Classical Heisenberg spins on the centred rectangular lattice, with J₁, J₃, J₄ and J₅

The infinite centred rectangular lattice consists of the integer points (x, y) with x + y even, with metric R² = x² + 2y². Each site has a classical unit vector S in three dimensions, and H = Σ J Sᵢ·Sⱼ, counting each pair once, with couplings labelled by symmetry class.

class | R² | example | pairs per site
1 | 3 | (0,0) to (1,1) | 2
3 | 8 | (0,0) to (0,2) | 1
4 | 11 | (0,0) to (3,1) | 2
5 | 12 | (0,0) to (2,2) | 2

Bound the ground-state energy per site, E₀, for (J₁, J₃, J₄, J₅) = (12, −8, 2, 3), (−10, 2, −1, 2), (20, 3, −4, −1) and (−4, 1, 1, 2).

Decimal bounds are rounded outwards (lower ones down, upper ones up). Gaps come from the printed bounds.

The Luttinger–Tisza method relaxes |S| = 1 on every site to ⟨|S|²⟩ = 1 on average. The energy is then a quadratic form in Fourier modes, so E₀ ≥ min λ(k), where λ is Λ = ½ Σ J e^(ik·r), summed over the separations r. Here k·r = ux + vy.
Λ = 2J₁ cos u cos v + J₃ cos 2v + 2J₄ cos 3u cos v + 2J₅ cos 2u cos 2v

Symmetric points of the zone give:
k₁ = (0°, 0°): 2J₁ + J₃ + 2J₄ + 2J₅
k₂ = (90°, 90°): 2J₅ − J₃
k₃ = (0°, 180°): J₃ + 2J₅ − 2J₁ − 2J₄

For (12, −8, 2, 3), in terms of each class's mean C = ⟨Sᵢ·Sⱼ⟩, the energy per site is E = 24C₁ − 8C₃ + 4C₄ + 6C₅ ≥ −42. A squared sum of the spins a, b, c, … of a cluster is never negative, and averaging it over the cluster's symmetry images constrains these means. Brackets give the classes of its pairs. Elaborate squares can do better than simple ones, but are listed only where they match the best bound from λ.
On the straight row a (0,0), b (1,1), c (2,2) [ab, bc in class 1; ac in 5], ⟨|a + 2b + c|²⟩ = 6 + 8C₁ + 2C₅, so L₁ = 3 + 4C₁ + C₅ ≥ 0. So E + 30 = 6L₁ + 8(1 − C₃) + 4(1 + C₄) ≥ 0.
In floating point, λ = 26, 14, −30 at the symmetric points. The least found is −30, at k₃.
Collinear spins at azimuth k·r on the site at r, with k = (0°, 180°), all at polar angle 90° (as whenever none is given), have C = (−1, 1, −1, 1) and E = −30. So E₀ = −30. Relative to the size of the upper bound, the gaps were 40% (bonds) and 0 (squares). The lower bound used only ⟨|S|²⟩ = 1, so it holds for every mode. The uniform mode has eigenvalue 26, so at magnetization M, E ≥ −30 + 56M², and a field h ≥ 112, which adds −hM, saturates the spins.

For (−10, 2, −1, 2), E = −20C₁ + 2C₃ − 2C₄ + 4C₅ ≥ −28.
On the sites of L₁, ⟨|2b − a − c|²⟩ = 6 − 8C₁ + 2C₅, so L₂ = 3 − 4C₁ + C₅ ≥ 0.
On the triangle a (0,0), b (1,1), c (0,2) [ab, bc in 1; ac in 3], ⟨|2b − a − c|²⟩ = 6 − 8C₁ + 2C₃, so L₃ = 3 − 4C₁ + C₃ ≥ 0.
On (0,0), (3,1), (0,2) [ac in 3; ab, bc in 4], ⟨|a − 2b + c|²⟩ = 6 + 2C₃ − 8C₄, so L₄ = 3 + C₃ − 4C₄ ≥ 0.
On the sites of L₁, L₅ = ⟨|a − b + c|²⟩ = 3 − 4C₁ + 2C₅ ≥ 0. So E + 33/2 = 3L₂ + (3/2)L₃ + (1/2)L₄ + (1/2)L₅ ≥ 0.
Here λ = −16, 2, 28 at the symmetric points. A numerical search suggests the line k = (0, q). Along it, with t = cos q, λ = 12t² − 22t − 6, which is least at t = 11/12, where it is −193/12. The least found is −193/12, at k = (0°, 23.6°). A grid of N steps along each reciprocal period misses at most B(2π/N)²/8, where B sums bounds on Λ's second derivatives in those phases. With B = 50, the grids N = 8, 64, 8192 (refined only where needed, in interval arithmetic) have the least λ = −16, −16.0827, −193/12, and so prove E₀ ≥ −19.9, −16.143, −16.0834.
Coplanar spins with k = (0°, 23.6°) have C = (0.916363, 0.679441, 0.916363, 0.679441) and E ≤ −16.0833. So −16.0834 ≤ E₀ ≤ −16.0833. The gaps were 74% (bonds), 2.6% (squares) and 0.00062% (Luttinger–Tisza, all from the grid and rounding).

For (20, 3, −4, −1), E = 40C₁ + 3C₃ − 8C₄ − 2C₅ ≥ −53.
On the sites of L₃, ⟨|a + 2b + c|²⟩ = 6 + 8C₁ + 2C₃, so L₆ = 3 + 4C₁ + C₃ ≥ 0.
On the sites of L₁, L₇ = ⟨|a + b + c|²⟩ = 3 + 4C₁ + 2C₅ ≥ 0.
On (1,−1), (0,0), (3,1) [ab in 1; bc in 4; ac in 5], L₈ = ⟨|a + b − c|²⟩ = 3 + 2C₁ − 2C₄ − 2C₅ ≥ 0. So E + 36 = 4L₁ + 3L₆ + L₇ + 4L₈ ≥ 0.
Here λ = 33, −5, −31 at the symmetric points. A numerical search suggests the line k = (q, 180°). Along it, with t = cos q, λ = 32t³ − 4t² − 64t + 5, which is least at t = 0.8592. The least found is −32.6447, at k = (30.8°, 180°). With B = 94, the grids N = 8, 64, 8192 have the least λ = −31, −32.6126, −32.64465, and so prove E₀ ≥ −38.3, −32.726, −32.6447.
Coplanar spins with k = (30.8°, 180°) have C = (−0.85896, 1, 0.04188, 0.47562) and E ≤ −32.6446. So −32.6447 ≤ E₀ ≤ −32.6446. The gaps were 62% (bonds), 10% (squares) and 0.00031% (Luttinger–Tisza, all from the grid and rounding).

For (−4, 1, 1, 2), E = −8C₁ + C₃ + 2C₄ + 4C₅ ≥ −15.
On a (0,0), b (2,0), c (1,1), d (3,1), e (0,2) [ac, bc, bd, ce in 1; ab, cd in a further class 2, with R² = 4; ae in 3; ad, de in 4; be in 5], L₉ = ⟨|a + b − c + d + e|²⟩ = 5 − 4C₁ + 2C₃ + 4C₄ + 2C₅ ≥ 0. So E + 7 = (3/2)L₅ + (1/2)L₉ ≥ 0.
Here λ = −1, 3, 11 at the symmetric points. A numerical search suggests the line k = (q, 0). Along it, with t = cos q, λ = 8t³ + 8t² − 14t − 3, which is least at t = 1/2. The least found is −7, at k = (60°, 0°).
Coplanar spins with k = (60°, 0°) have C = (1/2, 1, −1, −1/2) and E = −7. So E₀ = −7. The gaps were 114% (bonds) and 0 (squares).